The dipole moment μ_z of triplet GaAl from energy bounds alone

GaAl has a bond of 2.74 Å, with z pointing from Ga to Al. Ĥ is the Coulomb Hamiltonian of 6 electrons (38 more are frozen) in 8 orbitals: 9σ² 10σ² 11σ¹ 5π¹ of Hartree–Fock (ROHF) in cc-pVTZ, and the 4 virtual combinations closest to the STO-3G space. Its rounded integrals define a finite-basis problem, not the continuum one. Energies are in mEh, with totals counted from E(ROHF) = −2165.164 Eh. The spin-averaged Fock levels are 9σ −485 (66% on Ga), 10σ −351 (61% on Al), 11σ −102 (58% on Ga), 5π −90/109, 6π 225/262 and 12σ 386 (59% on Al). Percentages are uncertified weights of orbitals on atoms and, below, of vectors in excitations i → a of the ROHF determinant (only the largest are listed).

ψ is the lowest of 384 ³B₁ states (in C₂v), and A is the dipole moment μ_z, Σqz over all charges q, about the centre of nuclear charge (in D). Operators are projected on these states. Enclose ⟨A⟩ in ψ from the concavity of the lowest energy of Ĥ + λA, using a sharp floor under the second level and these trial states, found anew at each λ in fixed orbitals: configuration interaction truncated by excitation rank. Bounds are rounded outwards. Widths are taken from the printed bounds; other table entries, intermediate steps and diagnostics use unrounded values.

As exceptions, the worked example's bounds on ⟨A⟩, its δ, each λ* and ratios quoted in the text come from the printed numbers. The Ritz bound U is rounded up, and Temple's L down.

Shell by shell, ROHF gives 16.121 (frozen electrons) − 2×1.163 (9σ) − 2×4.460 (10σ) − 2.366 (11σ) − 2.535 (5π) ≈ −0.03. A's spectrum lies between A₋ = −43 and A₊ = 41.4. With ψ as a trial state, the lowest ³B₁ level of Ĥ + λA obeys E₀(λ) ≤ E₀(0) + λ⟨A⟩. So ⟨A⟩ is enclosed by a Ritz bound U ≥ E₀(0) and Temple's L = E − σ²/(β − E) ≤ E₀(±λ), where E and σ are a trial state's mean energy and spread. β is the second level (at λ = 0, 80% 10σ → 11σ) rounded down, and is proved by an untimed Cholesky factorization after lifting the lowest state. λ is in mEh per D.

CISDT (221 functions) has U = −41.21. At λ = 5, L = −48.074 − 31.931²/(91 + 48.074) ≈ −55.41, so ⟨A⟩ ≥ (−55.41 + 41.21)/5 ≈ −2.9. At λ = −5, L = −49.209 − 32.294²/(83 + 49.209) ≈ −57.10, so ⟨A⟩ ≤ (−41.21 + 57.10)/5 ≈ 3.2.
λ | E | σ | β | L | ⟨A⟩
−20 | −151.10 | 29.1 | 17 | −156.16 | ≤ 5.8
−10 | −71.38 | 30.4 | 69 | −77.98 | ≤ 3.7
−5 | −49.21 | 32.3 | 83 | −57.10 | ≤ 3.2
−2 | −42.63 | 32.9 | 88 | −50.94 | ≤ 4.9
−1 | −41.62 | 33.0 | 89 | −49.97 | ≤ 8.8
0 | −41.21 | 33.0 | 90 | −49.53 | –
1 | −41.40 | 33.0 | 91 | −49.61 | ≥ −8.4
2 | −42.19 | 32.8 | 92 | −50.21 | ≥ −4.5
5 | −48.07 | 31.9 | 91 | −55.41 | ≥ −2.9
10 | −68.89 | 29.6 | 85 | −74.61 | ≥ −3.4
20 | −145.46 | 27.4 | 37 | −149.59 | ≥ −5.5

Summed over excited states, the uncertified curvature −E₀″(0) is χ = 2×3.50²/133 (80% 10σ → 11σ) + 2×4.01²/213 (77% 5π → 6π) + 2×2.18²/358 (46% 10σ 5π → 11σ 6π) + 2×6.23²/371 (67% 11σ → 12σ) + … ≈ 0.596. If the uncertainty δ = U − L(0) = 8.32 and χ stayed constant, ±λ would give a width of 2δ/λ + χλ, which is least, 6.3, at λ* = √(16.64/0.596) ≈ 5.3. Of the actual 6.1, rounding aside, about 49% comes from curvature, 46% from the errors of L and the rest from the error of U.

For each trial space, trying round λ in a range set by λ*, the excitation gap and A's spread, and with the width in units of 0.138, the distance from ROHF's −0.026 to the uncertified true 0.112:
trial | dimension | ms each | δ | λ* | best λ tried | lower | upper | width
ROHF | 1 | <0.1 | 340 | 34 | ±10 | A₋ | A₊ | 610
CIS | 11 | 0.3 | 280 | 31 | ±20 | −15 | 16 | 220
CISD | 81 | 0.5 | 14 | 6.9 | ±5 | −4.5 | 5.1 | 70
CISDT | 221 | 2 | 8.3 | 5.3 | ±5 | −2.9 | 3.2 | 44
CISDTQ | 349 | 5 | 0.13 | 0.66 | ±0.5 | −0.30 | 0.52 | 5.9
CISDTQ5 | 383 | 7 | 0.024 | 0.28 | ±0.2 | −0.07 | 0.30 | 2.7

From CISDT to CISDTQ5, δ shrinks 350-fold and the width 16-fold. Every interval contains the ROHF value, −0.026, so the direction of the correlation shift is not decided. The sign of ⟨A⟩ is left open. Of the uncertified shift, 0.138, changes of occupation (chiefly 9σ −0.039, 10σ −0.061, 5π +0.030, 6π +0.047 and 12σ +0.018) supply 0.105. The other 0.033 is off-diagonal, A_pq times the density matrix, with its largest terms from 10σ–11σ (2×6.55×0.0214 ≈ 0.28), 5π–6π (2×5.07×(−0.00857) ≈ −0.087) and 9σ–10σ (2×6.27×(−0.00518) ≈ −0.065).

Varying Ga–Al, with new orbitals, CISDTQ5 gives:
Ga–Al | ROHF value | β − U | δ | λ | lower | upper
2.40 Å | −0.07 | 124 | 0.016 | ±0.2 | 0.03 | 0.32
2.74 Å | −0.03 | 132 | 0.024 | ±0.2 | −0.07 | 0.30
3.20 Å | −0.17 | 141 | 0.039 | ±0.5 | −0.32 | 0.16
3.70 Å | −0.27 | 137 | 0.062 | ±0.5 | −0.57 | 0.07
4.40 Å | −0.36 | 113 | 0.12 | ±0.5 | −0.95 | 0.01